Density-matrix bounds for SI as its bond stretches, (11e, 7o)

The bond length is set to r = 2, 2.34, 2.8, 3.4, 4, 4.7 and 5.8 Å. At each point H is the Coulomb Hamiltonian of 11 electrons in the 7 natural orbitals of a ²B₁ CASSCF/def2-SVP (core potential on I) solution, with 15 inner orbitals (7 a₁, 1 a₂, 3 b₁, 4 b₂) kept full. This finite model is defined by its integrals in double precision, and its lower bounds say nothing about the continuum.

Orbitals at 2.34 Å (C2v labels; main atomic weights):
1 (a₁): mainly s (σ); I 5s 79%, S 3s 16%
2 (b₂): π*; S 3p 57%, I 5p 42%
3 (a₁): mainly s (σ); S 3s 80%, I 5s 14%
4 (b₁): π; I 5p 85%, S 3p 14%
5 (a₁): σ; I 5p 49%, S 3p 47%
6 (b₁): π*; S 3p 86%, I 5p 14%
7 (a₁): σ*; S 3p 46%, I 5p 44%

E(r) is H's lowest doublet eigenvalue, in millihartree (mEh) from −694.028 hartree. The correlation energy will mean its depth below Φ, the high-spin determinant of these orbitals with most weight in that state. How do the lower bounds hold up along this path, and what do they prove about its shape?

Energy bounds are rounded outwards (lower ones down, upper ones up). The gaps and percentages that follow come from the printed numbers, and are rounded up where marked ≤.

⟨H⟩ is linear in the one- and two-electron density matrices (the moments), so its minimum under conditions that every state obeys is a lower bound, here certified in interval arithmetic. The minimizing moments are called the optimum. With annihilators a, occupations n = a†a and their total N, ⟨B†B⟩ ≥ 0 for any linear combination B of monomials aa (D), a†a† (Q) or a†a (G). For aaa (T1) or a†aa (T2), the three-electron terms cancel in ⟨B†B + BB†⟩ ≥ 0. With S_z = S = 1/2, the sum rules are ⟨X(N↑ − 6)⟩ = ⟨X(N↓ − 5)⟩ = ⟨XS₊⟩ = 0 for X = 1 or a†a.

Full CI gives the trial state Ψ (²B₁), which is numerically exact, so the gaps below are the lower bounds' own slack.
r | natural occupations | weight of Φ | correlation energy | E ≤
2 Å | 2.00 2.00 2.00 1.99 1.98 1.01 0.03 | 0.98 | 20.7 | 40.324
2.34 Å | 2.00 2.00 2.00 1.98 1.95 1.01 0.06 | 0.96 | 28.1 | −28.397
2.8 Å | 2.00 2.00 2.00 1.99 1.84 1.01 0.17 | 0.90 | 42.6 | −15.228
3.4 Å | 2.00 2.00 2.00 2.00 1.49 1.00 0.51 | 0.68 | 81.9 | 10.413
4 Å | 2.00 2.00 2.00 2.00 1.20 1.00 0.80 | 0.49 | 127 | 17.539
4.7 Å | 2.00 2.00 2.00 2.00 1.07 1.00 0.93 | 0.41 | 161 | 18.851
5.8 Å | 2.00 2.00 2.00 2.00 1.01 1.00 0.99 | 0.38 | 185 | 18.985
At 4 Å, 4.7 Å and 5.8 Å, Φ is a poor reference. It may lie well above the Hartree–Fock determinant, which would make the relative gaps there look smaller.

Lower bounds, with each gap as a share of the correlation energy:
r | DQ | DQG | DQG+T1 | DQG+T1+T2
2 Å | 17.6 (110%) | 40.027 (1.4%) | 40.210 (0.55%) | 40.323 (≤ 0.0049%)
2.34 Å | −63.7 (126%) | −28.943 (1.9%) | −28.663 (0.95%) | −28.398 (≤ 0.0036%)
2.8 Å | −69.0 (126%) | −15.673 (1.0%) | −15.556 (0.77%) | −15.229 (≤ 0.0024%)
3.4 Å | −67.4 (95%) | 10.285 (0.16%) | 10.291 (0.15%) | 10.412 (≤ 0.0013%)
4 Å | −75.6 (73%) | 17.511 (0.022%) | 17.512 (0.021%) | 17.538 (≤ 0.00079%)
4.7 Å | −82.2 (63%) | 18.847 (0.0025%) | 18.847 (0.0025%) | 18.850 (≤ 0.00063%)
5.8 Å | −86.9 (57%) | 18.984 (≤ 0.00055%) | 18.984 (≤ 0.00055%) | 18.984 (≤ 0.00055%)
mean seconds | 0.1 | 0.3 | 0.5 | 2.7

Next is the DQG optimum, uncertified. An eigenvalue is the least value of a condition's mean square over B with coefficients of norm 1 (– if above −10⁻⁵). Points where its gap is at most 0.002 mEh are left out.
r | DQG gap | largest difference from Ψ's occupations | T1 eigenvalue | T2 eigenvalue | gap closed by T1
2 Å | 0.297 | 0.0010 | −0.00082 | −0.0013 | 62%
2.34 Å | 0.546 | 0.0026 | −0.0020 | −0.0028 | 51%
2.8 Å | 0.445 | 0.0040 | −0.0014 | −0.0025 | 26%
3.4 Å | 0.128 | 0.0024 | −0.00028 | −0.00088 | 4.7%
4 Å | 0.028 | 0.0011 | −0.00005 | −0.00018 | 3.6%
4.7 Å | 0.004 | 0.0002 | – | −0.00002 | 0%

At 2.34 Å, where the DQG gap is largest in mEh, Ψ has the leading weights |2222210⟩ 0.963, |2222012⟩ 0.017, |2221121⟩ 0.014 (digits are occupations of that point's natural orbitals, in order). The DQG optimum violates T1, for example on orbitals 1 [mainly s (σ)], 2 [π*], 3 [mainly s (σ)], 5 [σ] and 7 [σ*]. Take B₁ = a₅↓a₂↓a₂↑, B₂ = a₅↓a₁↓a₁↑, B₃ = a₅↓a₃↓a₃↑ and B₄ = a₇↓a₇↑a₅↓ (braces are anticommutators).
rounded mean of | Ψ | DQG
{B₁†, B₁} = n₂↑n₂↓n₅↓ + (1−n₂↑)(1−n₂↓)(1−n₅↓) = 1 − n₂↑ − n₂↓ − n₅↓ + n₂↑n₂↓ + n₂↑n₅↓ + n₂↓n₅↓ | 0.97387 | 0.97320
{B₂†, B₂} = n₁↑n₁↓n₅↓ + (1−n₁↑)(1−n₁↓)(1−n₅↓) | 0.97427 | 0.97315
{B₃†, B₃} = n₃↑n₃↓n₅↓ + (1−n₃↑)(1−n₃↓)(1−n₅↓) | 0.97293 | 0.97207
{B₄†, B₄} = n₅↓n₇↑n₇↓ + (1−n₅↓)(1−n₇↑)(1−n₇↓) | 0.00283 | 0.00218
{B₁†, B₂} = [n₅↓ + (1−n₅↓)]a†₂↑a†₂↓a₁↓a₁↑ = a†₂↑a†₂↓a₁↓a₁↑ | 0.00054 | 0.00058
{B₁†, B₃} = [n₅↓ + (1−n₅↓)]a†₂↑a†₂↓a₃↓a₃↑ = a†₂↑a†₂↓a₃↓a₃↑ | 0.00098 | 0.00110
{B₁†, B₄} = [n₅↓ + (1−n₅↓)]a†₂↑a†₂↓a₇↓a₇↑ = a†₂↑a†₂↓a₇↓a₇↑ | −0.02861 | −0.02970
{B₂†, B₃} = [n₅↓ + (1−n₅↓)]a†₁↑a†₁↓a₃↓a₃↑ = a†₁↑a†₁↓a₃↓a₃↑ | 0.00061 | 0.00069
{B₂†, B₄} = [n₅↓ + (1−n₅↓)]a†₁↑a†₁↓a₇↓a₇↑ = a†₁↑a†₁↓a₇↓a₇↑ | −0.01819 | −0.01894
{B₃†, B₄} = [n₅↓ + (1−n₅↓)]a†₃↑a†₃↓a₇↓a₇↑ = a†₃↑a†₃↓a₇↓a₇↑ | −0.03303 | −0.03546
For B = B₁ + B₂ + B₃ + 33B₄, the last column gives ⟨B†B + BB†⟩ = 0.97320 + 0.97315 + 0.97207 + 1089×0.00218 + 2×0.00058 + 2×0.00110 − 66×0.02970 + 2×0.00069 − 66×0.01894 − 66×0.03546 = −0.25342, against 0.73842 in Ψ. Alone, this 4×4 block gives E ≥ −28.934, closing 1.6% of the gap.

That optimum also violates T2, for example on orbitals 5 [σ], 6 [π*] and 7 [σ*]. Take B₁ = a†₅↑a₇↓a₆↓ and B₂ = a†₇↑a₆↓a₅↓.
rounded mean of | Ψ | DQG
{B₁†, B₁} = (1−n₅↑)n₆↓n₇↓ + n₅↑(1−n₆↓)(1−n₇↓) = n₅↑ − n₅↑n₆↓ − n₅↑n₇↓ + n₆↓n₇↓ | 0.9636 | 0.9628
{B₂†, B₂} = n₅↓n₆↓(1−n₇↑) + (1−n₅↓)(1−n₆↓)n₇↑ | 0.0173 | 0.0174
{B₁†, B₂} = [n₆↓ + (1−n₆↓)]a†₇↑a†₇↓a₅↓a₅↑ = a†₇↑a†₇↓a₅↓a₅↑ | −0.1288 | −0.1307
In the last column the cross term's size exceeds the Cauchy–Schwarz limit √(0.9628×0.0174) = 0.1294. For B = B₁ + 7B₂, ⟨B†B + BB†⟩ = 0.9628 + 49×0.0174 − 14×0.1307 = −0.0144, against 0.0081 in Ψ. Alone, this 2×2 block gives E ≥ −28.940, closing 0.5% of the gap.

One point's lower bound and another's upper bound enclose E(5.8 Å) − E(2.34 Å), which the trial energies put at 47.382.
conditions | at least | at most | width over that
DQG | 18.984 − (−28.397) = 47.381 | 18.985 − (−28.943) = 47.928 | 1.2%
DQG+T1 | 18.984 − (−28.397) = 47.381 | 18.985 − (−28.663) = 47.648 | 0.56%
DQG+T1+T2 | 18.984 − (−28.397) = 47.381 | 18.985 − (−28.398) = 47.383 | 0.0042%
DQG proves that 2.34 Å is the lowest of these points in this orbital space, whereas DQ cannot rule out 2.8 Å, 3.4 Å, 4 Å, 4.7 Å or 5.8 Å.